Two-electron density-matrix bounds for quartet TiB at 3.8 Å, (7e, 10o)

The bond is stretched from 1.91 to 3.8 Å. H is the Coulomb Hamiltonian of 7 electrons in the 10 natural orbitals of a ⁴A₂ CASSCF/cc-pVDZ solution, with 10 inner orbitals (6 a₁, 2 b₁, 2 b₂) kept full. This finite model is defined by its integrals in double precision, and its lower bounds say nothing about the continuum.

Orbitals (C2v labels; main atomic weights; outer means beyond the valence shells):
1 (a₁): σ; B 2s 87%, Ti 4s 12%
2 (a₁): σ*; Ti 4s 84%, B 2s 13%
3 (b₁): Ti 3dπ
4 (a₁): Ti 3d
5 (b₂): B 2pπ
6 (a₁): partly outer Ti pσ
7 (b₂): outer Ti pπ
8 (b₁): B 2pπ
9 (a₁): partly outer B pσ
10 (a₂): outer B dδ

The determinant Φ with occupations |2211100000⟩ and unpaired spins up lies at −872.9311 hartree. E is H's lowest quartet eigenvalue, in millihartree (mEh) from there, and −E will be called the correlation energy. How closely does each positivity condition bound E, and what does it forbid?

Energy bounds are rounded outwards (lower ones down, upper ones up). The gaps and percentages that follow come from the printed numbers, and are rounded down where marked ≥.

⟨H⟩ is linear in the one- and two-electron density matrices (the moments), so its minimum under conditions that every state obeys is a lower bound, here certified in interval arithmetic. The minimizing moments are called the optimum. With annihilators a, occupations n = a†a and their total N, ⟨B†B⟩ ≥ 0 for any linear combination B of monomials aa (D), a†a† (Q) or a†a (G). For aaa (T1) or a†aa (T2), the three-electron terms cancel in ⟨B†B + BB†⟩ ≥ 0. T2′ is ⟨B†B + CC†⟩ ≥ 0, where C is of type a†aa and B adds single annihilators to it. The moments are averaged over the quartet (Ψ's below, too), and obey the sum rules ⟨S²⟩ = 15/4 and ⟨X(N − 7)⟩ = 0 for X = 1 or a†a. So the 7 electrons form 6 singlet and 15 triplet pairs, and the 13 holes 45/2 and 111/2. The 755 distinct moments fill blocks of these sizes.
operators | A₁ | A₂ | B₁ | B₂
D, Q, spin 0 | 22 | 9 | 12 | 12
D, Q, spin 1 | 12 | 9 | 12 | 12
G, spin 0 | 34 | 18 | 24 | 24
G, spin 1 | 34 | 18 | 24 | 24
T1, spin 1/2 | 93 | 73 | 82 | 82
T1, spin 3/2 | 24 | 32 | 32 | 32
T2, spin 1/2 | 284 | 220 | 248 | 248
T2, spin 3/2 | 117 | 105 | 114 | 114

H couples Φ by V = 44 mEh to a function with occupations |2011120000⟩ that lies Δ = 287 above it, so those two alone reach about Δ/2 − √(V² + Δ²/4) = −6.6. Full CI (2,328 ⁴A₂ functions) gives a state Ψ with the leading weights |2211100000⟩ 0.873, |2011120000⟩ 0.025, |2011102000⟩ 0.022, |0211100200⟩ 0.017, |1111110010⟩ 0.011, |1111100200⟩ 0.0071 and occupations 1.895, 1.856, 1.000, 0.997, 0.994, 0.085, 0.066, 0.059, 0.043, 0.006. Another quartet lies only about 18 mEh higher, so an optimum may resemble a mixture of states more than Ψ. Ψ proves E ≤ −64.307 and is numerically exact, so a lower bound's gap to that is its own slack. Among cheaper upper bounds, CISD (186 functions) gives −60.5, CISDT (828 functions) gives −60.8 and CISDTQ (1,761 functions) gives −64.304, with excitations counted by orbital occupations.

In the ladder, Pauli caps each spin orbital at one electron. An eigenvalue is the least value of a condition's mean square over B with coefficients of norm 1, and the last column has those below −10⁻⁵ of the next two conditions, at each optimum.
conditions | E ≥ | gap | gap over −E | seconds | eigenvalues
D | −3389 | 3324.693 | 5170% | 0.1 | Q −2.5, G −8.7
D+Pauli | −3080 | 3015.693 | 4690% | 0.2 | Q −1.0, G −4.4
DQ | −2063 | 1998.693 | 3108% | 0.2 | G −2.5, T1 −0.50
DG | −92.1 | 27.793 | 43% | 0.3 | Q −0.083, T1 −0.096
DQG | −83.72 | 19.413 | 30% | 0.3 | T1 −0.033, T2 −0.065
DQG+T1 | −79.05 | 14.743 | 23% | 0.9 | T2 −0.031, T2′ −0.035
DQG+T2 | −68.33 | 4.023 | 6.3% | 6.7 | T1 −0.00083, T2′ −0.0058
DQG+T1+T2 | −68.28 | 3.973 | 6.2% | 7.6 | T2′ −0.0056
DQG+T1+T2′ | −66.033 | 1.726 | 2.7% | 8.5 | –

D alone lets orbital 4 [Ti 3d] hold 3.50 electrons, and Pauli closes 9.3% of the D gap.

The D+Pauli optimum violates Q, for example on orbital 4 [Ti 3d]. For B = a†₄↑a†₄↓, B†B = (1−n₄↑)(1−n₄↓) = 1 − n₄↑ − n₄↓ + n₄↑n₄↓ has the mean 0.003 in Ψ, but −0.999 in that optimum. In all, Q closes 34% of the D+Pauli gap. Imposing this inequality alone gives E ≥ −2850, or 23% of the gain from Q.

The DQ optimum violates G, for example on orbitals 4 [Ti 3d] and 8 [B 2pπ]. For B = a†₈↑a₄↓, B†B = n₄↓(1−n₈↑) = n₄↓ − n₄↓n₈↑ has the mean 0.484 in Ψ, but −1.033 in that optimum. In all, G closes 99.0% of the DQ gap. Imposing this inequality alone gains next to nothing. All of G on these 2 orbitals gains next to nothing.

The DG optimum violates Q, for example on orbitals 1 [σ] and 5 [B 2pπ]. Take B₁ = a†₅↑a†₅↓ and B₂ = a†₁↑a†₁↓.
rounded mean of | Ψ | DG
B₁†B₁ = (1−n₅↑)(1−n₅↓) = 1 − n₅↑ − n₅↓ + n₅↑n₅↓ | 0.007 | 0.098
B₂†B₂ = (1−n₁↑)(1−n₁↓) = 1 − n₁↑ − n₁↓ + n₁↑n₁↓ | 0.037 | 0.065
B₁†B₂ = a₅↓a₅↑a†₁↑a†₁↓ = a†₁↑a†₁↓a₅↓a₅↑ | 0.000 | −0.108
In the last column the cross term's size exceeds the Cauchy–Schwarz limit √(0.098×0.065) = 0.080. For B = B₁ + B₂, ⟨B†B⟩ = 0.098 + 0.065 − 2×0.108 = −0.053, against 0.044 in Ψ. In all, Q closes 30% of the DG gap. Imposing this 2×2 block alone gives E ≥ −91.9, or 2.4% of the gain from Q. All of Q on these 2 orbitals gives E ≥ −91.9, or 2.4% of that gain.

The DQG optimum violates T1, for example on orbitals 2 [σ*], 3 [Ti 3dπ] and 6 [partly outer Ti pσ]. Take B₁ = a₆↑a₃↑a₂↓ and B₂ = a₆↑a₃↓a₂↑ (braces are anticommutators).
rounded mean of | Ψ | DQG
{B₁†, B₁} = n₂↓n₃↑n₆↑ + (1−n₂↓)(1−n₃↑)(1−n₆↑) = 1 − n₂↓ − n₃↑ − n₆↑ + n₂↓n₃↑ + n₂↓n₆↑ + n₃↑n₆↑ | 0.024 | 0.014
{B₂†, B₂} = n₂↑n₃↓n₆↑ + (1−n₂↑)(1−n₃↓)(1−n₆↑) | 0.025 | 0.010
{B₁†, B₂} = [n₆↑ + (1−n₆↑)]a†₂↓a†₃↑a₃↓a₂↑ = a†₂↓a†₃↑a₃↓a₂↑ | 0.001 | 0.024
In the last column the cross term's size exceeds the Cauchy–Schwarz limit √(0.014×0.010) = 0.012. For B = B₁ − B₂, ⟨B†B + BB†⟩ = 0.014 + 0.010 − 2×0.024 = −0.024, against 0.047 in Ψ. In all, T1 closes 24% of the DQG gap. Imposing this 2×2 block alone gives E ≥ −83.70, or 0.4% of the gain from T1. All of T1 on these 3 orbitals gives E ≥ −83.66, or 1.3% of that gain.

The DQG optimum violates T2, for example on orbitals 2 [σ*] and 3 [Ti 3dπ]. Take B₁ = n₂↑a₃↑, B₂ = n₂↓a₃↑ and B₃ = a†₂↓a₃↓a₂↑.
rounded mean of | Ψ | DQG
{B₁†, B₁} = n₂↑n₃↑ + n₂↑(1−n₃↑) = n₂↑ | 0.928 | 0.898
{B₂†, B₂} = n₂↓n₃↑ + n₂↓(1−n₃↑) | 0.928 | 0.898
{B₃†, B₃} = n₂↑(1−n₂↓)n₃↓ + (1−n₂↑)n₂↓(1−n₃↓) | 0.015 | −0.008
{B₁†, B₂} = n₂↑n₂↓n₃↑ + n₂↑n₂↓(1−n₃↑) = n₂↑n₂↓ | 0.912 | 0.882
{B₁†, B₃} = −a†₂↓a₃↓a₂↑a†₂↑a†₃↑a₂↑ = a†₂↓a†₃↑a₃↓a₂↑ | 0.001 | 0.024
{B₂†, B₃} = −a†₂↓a†₃↑a₂↓a†₂↓a₃↓a₂↑ = −a†₂↓a†₃↑a₃↓a₂↑ | −0.001 | −0.024
The last column's −0.008 for B₃ is already impossible, and the cross terms make it worse. For B = B₁ − B₂ − 2B₃, ⟨B†B + BB†⟩ = 0.898 + 0.898 − 4×0.008 − 2×0.882 − 4×0.024 − 4×0.024 = −0.192, against 0.084 in Ψ. In all, T2 closes 79% of the DQG gap. Imposing this 3×3 block alone gives E ≥ −83.64, or 0.5% of the gain from T2. All of T2 on these 2 orbitals gives E ≥ −83.64, or 0.5% of that gain.

The DQG+T1 optimum violates T2, for example on orbitals 4 [Ti 3d] and 7 [outer Ti pπ]. For B = a†₇↓a₇↑a₄↓, {B†, B} = n₄↓n₇↑(1−n₇↓) + (1−n₄↓)(1−n₇↑)n₇↓ = n₇↓ + n₄↓n₇↑ − n₄↓n₇↓ − n₇↑n₇↓ has the mean 0.001 in Ψ, but −0.006 in that optimum. In all, T2 closes 73% of the DQG+T1 gap. Imposing this inequality alone gives E ≥ −78.96, or 0.8% of the gain from T2. All of T2 on these 2 orbitals gives E ≥ −78.93, or 1.1% of that gain.

T2′ closes 57% of the DQG+T1+T2 gap. Its eigenvalue −0.0056 at that optimum belongs to B = 0.66 a₁↑ − 0.24 a₂↑ − 0.15 n₂↑a₁↑ + 0.15 a†₁↓a₅↓a₅↑ − 0.15 n₅↑a₁↑ + …

The optima's moments, here and above, are uncertified. In this selection, n with no arrow counts both spins, and S is an orbital's spin.
rounded mean of | Ψ | DQG+T1+T2′ | DQG+T1 | DQG | DQ
n₁ | 1.895 | 1.886 | 1.850 | 1.841 | 0.970
n₂ | 1.856 | 1.844 | 1.803 | 1.796 | 0.867
n₃ | 1.000 | 1.000 | 1.002 | 1.000 | 1.000
n₄ | 0.997 | 0.997 | 0.996 | 1.000 | 0.999
n₅ | 0.994 | 0.924 | 0.852 | 0.860 | 0.501
n₆ | 0.085 | 0.113 | 0.156 | 0.166 | 0.540
n₇ | 0.066 | 0.070 | 0.083 | 0.094 | 0.481
n₈ | 0.059 | 0.100 | 0.173 | 0.159 | 1.000
n₉ | 0.043 | 0.060 | 0.079 | 0.077 | 0.642
n₁₀ | 0.006 | 0.006 | 0.007 | 0.007 | 0.000
a†₆↑a†₆↓a₂↓a₂↑ | −0.153 | −0.155 | −0.181 | −0.202 | 0.046
a†₇↑a†₇↓a₂↓a₂↑ | −0.147 | −0.147 | −0.152 | −0.157 | −0.009
a†₈↑a†₈↓a₁↓a₁↑ | −0.132 | −0.130 | −0.136 | −0.145 | 0.003
S₃·S₄ | 0.249 | 0.249 | 0.247 | 0.250 | −0.001
S₃·S₅ | 0.247 | 0.215 | 0.202 | 0.148 | 0.000

So −66.033 ≤ E ≤ −64.307. CISD provably holds at least 60.5/83.72 ≥ 72.2% of the correlation energy by DQG, and 60.5/66.033 ≥ 91.6% by DQG+T1+T2′.